Bounds along a uniform stretch of H₈⁶⁺ (regular octagon)

Two electrons move in the continuum around fixed nuclei: H(1), H(2), H(3), H(4), H(5), H(6), H(7) and H(8) go round a regular octagon of side R. In atomic units Ĥ = h₁ + h₂ + 1/r₁₂ + 17.1740…/R, with h = −∇²/2 − 1/r_H(1) − 1/r_H(2) − 1/r_H(3) − 1/r_H(4) − 1/r_H(5) − 1/r_H(6) − 1/r_H(7) − 1/r_H(8), and the last term of Ĥ is the Coulomb energy among the centres. The point group is D8h, with H(1) at (1.31, 0, 0)R and the others placed by symmetry. Enclose the lowest singlet and triplet at R = 1.25, 2 and 3, and the two-electron levels between those sizes.

Bounds are rounded outwards (lower ones down, upper ones up), with a²L rounded down and the tangents' coefficients up. Gaps come from the printed numbers.

Certified lower bounds on the lowest few levels of h are:

R | 1a₁g | 1e₁u | 1e₂g | 1e₃u | 2a₁g | 1a₂u
1.25 | −4.369 | −3.895 | −3.178 | −2.343 | −2.752 | −2.911
2 | −2.9476 | −2.7799 | −2.4806 | −2.0973 | −2.1493 | −2.0893
3 | −2.0985 | −2.0402 | −1.9160 | −1.7542 | −1.6455 | −1.5309

The electrons' repulsion is positive, so filling those levels gives a lower bound, called bare. Bazley's bound restores part of the repulsion, by the Cauchy–Schwarz inequality 1/r₁₂ ≥ (Q r₁₂ Q)⁻¹ on a set Q of orbital pairs. Correlated Gaussians give the upper bound. If that lies below Bazley's bound ρ on the next level of the same symmetry (or a later one, if several are treated together), their residual, weighted by the inverse kinetic energy, gives a third lower bound (Temple and Lehmann). The lowest singlet has no node and so is totally symmetric, while for other spins the lower bounds are taken over every symmetry and Gaussians are tried in the likeliest. The leading configurations' weights are uncertified. These first tables omit the Coulomb energy among the centres, and give in brackets the gap to the upper bound as a share of the trial function's mean electron repulsion W.

R | lowest singlet found | W | bare | Bazley | ρ | best enclosure
1.25 | ¹A₁g (1a₁g)² 94%, (1e₁u)² 4% | 0.509 | −8.738 | −8.178 (2.9%) | −7.181 | [−8.1633063, −8.1632157] (0.018%)
2 | ¹A₁g (1a₁g)² 86%, (1e₁u)² 12% | 0.288 | −5.8952 | −5.5607 (1.6%) | −4.72 (above two levels) | [−5.556080, −5.556009] (0.025%)
3 | ¹A₁g (1a₁g)² 74%, (1e₁u)² 24% | 0.168 | −4.1970 | −3.9996 (1.1%) | −3.787 | [−3.99876, −3.99771] (0.63%)

R | lowest triplet found | W | bare | Bazley | ρ | best enclosure
1.25 | ³E₁u 1a₁g 1e₁u 99% | 0.405 | −8.264 | −7.850 (1.8%) | −6.613 | [−7.842855, −7.842674] (0.045%)
2 | ³E₁u 1a₁g 1e₁u 98% | 0.253 | −5.7275 | −5.4658 (1.1%) | −4.944 | [−5.4629957, −5.4629237] (0.028%)
3 | ³E₁u 1a₁g 1e₁u 96% | 0.160 | −4.1387 | −3.9716 (0.90%) | −3.741 | [−3.970437, −3.970165] (0.17%)

R | triplet − singlet with Bazley's bounds | with the best
1.25 | [0.3132157, 0.335326] | [0.3203607, 0.3206323]
2 | [0.090209, 0.0977763] | [0.0930133, 0.0931563]
3 | [0.02611, 0.029435] | [0.027273, 0.028595]

Scaling lengths by R turns R²Ĥ into a kinetic energy plus R times a fixed potential, so for the total energy R²E is concave. At each size a, adding the centres' unrounded energy gives totals L ≤ E ≤ U. Chords of a²L bound R²E from below, and the trial function, of kinetic energy T, gives the tangent a²T + a(U − T)R from above. U is raised by 0.0001, which covers the rounding of T for R ≥ a/2.

a | singlet [L, U] | T | a²L | tangent | halfway to the next size
1.25 | [5.5759, 5.5761] | 1.5314 | 8.7123 | 2.3929 + 5.0559R | E(1.625) ∈ [3.945, 4.015]
2 | [3.0309, 3.0311] | 1.0007 | 12.1236 | 4.0028 + 4.0608R | E(2.5) ∈ [2.212, 2.265]
3 | [1.7259, 1.7271] | 0.8057 | 15.5331 | 7.2513 + 2.7642R | —

a | triplet [L, U] | T | a²L | tangent | halfway to the next size
1.25 | [5.8963, 5.8967] | 1.9796 | 9.2129 | 3.0932 + 4.8964R | E(1.625) ∈ [4.110, 4.179]
2 | [3.1240, 3.1242] | 1.1737 | 12.4960 | 4.6948 + 3.9010R | E(2.5) ∈ [2.262, 2.312]
3 | [1.7542, 1.7547] | 0.8638 | 15.7878 | 7.7742 + 2.6727R | —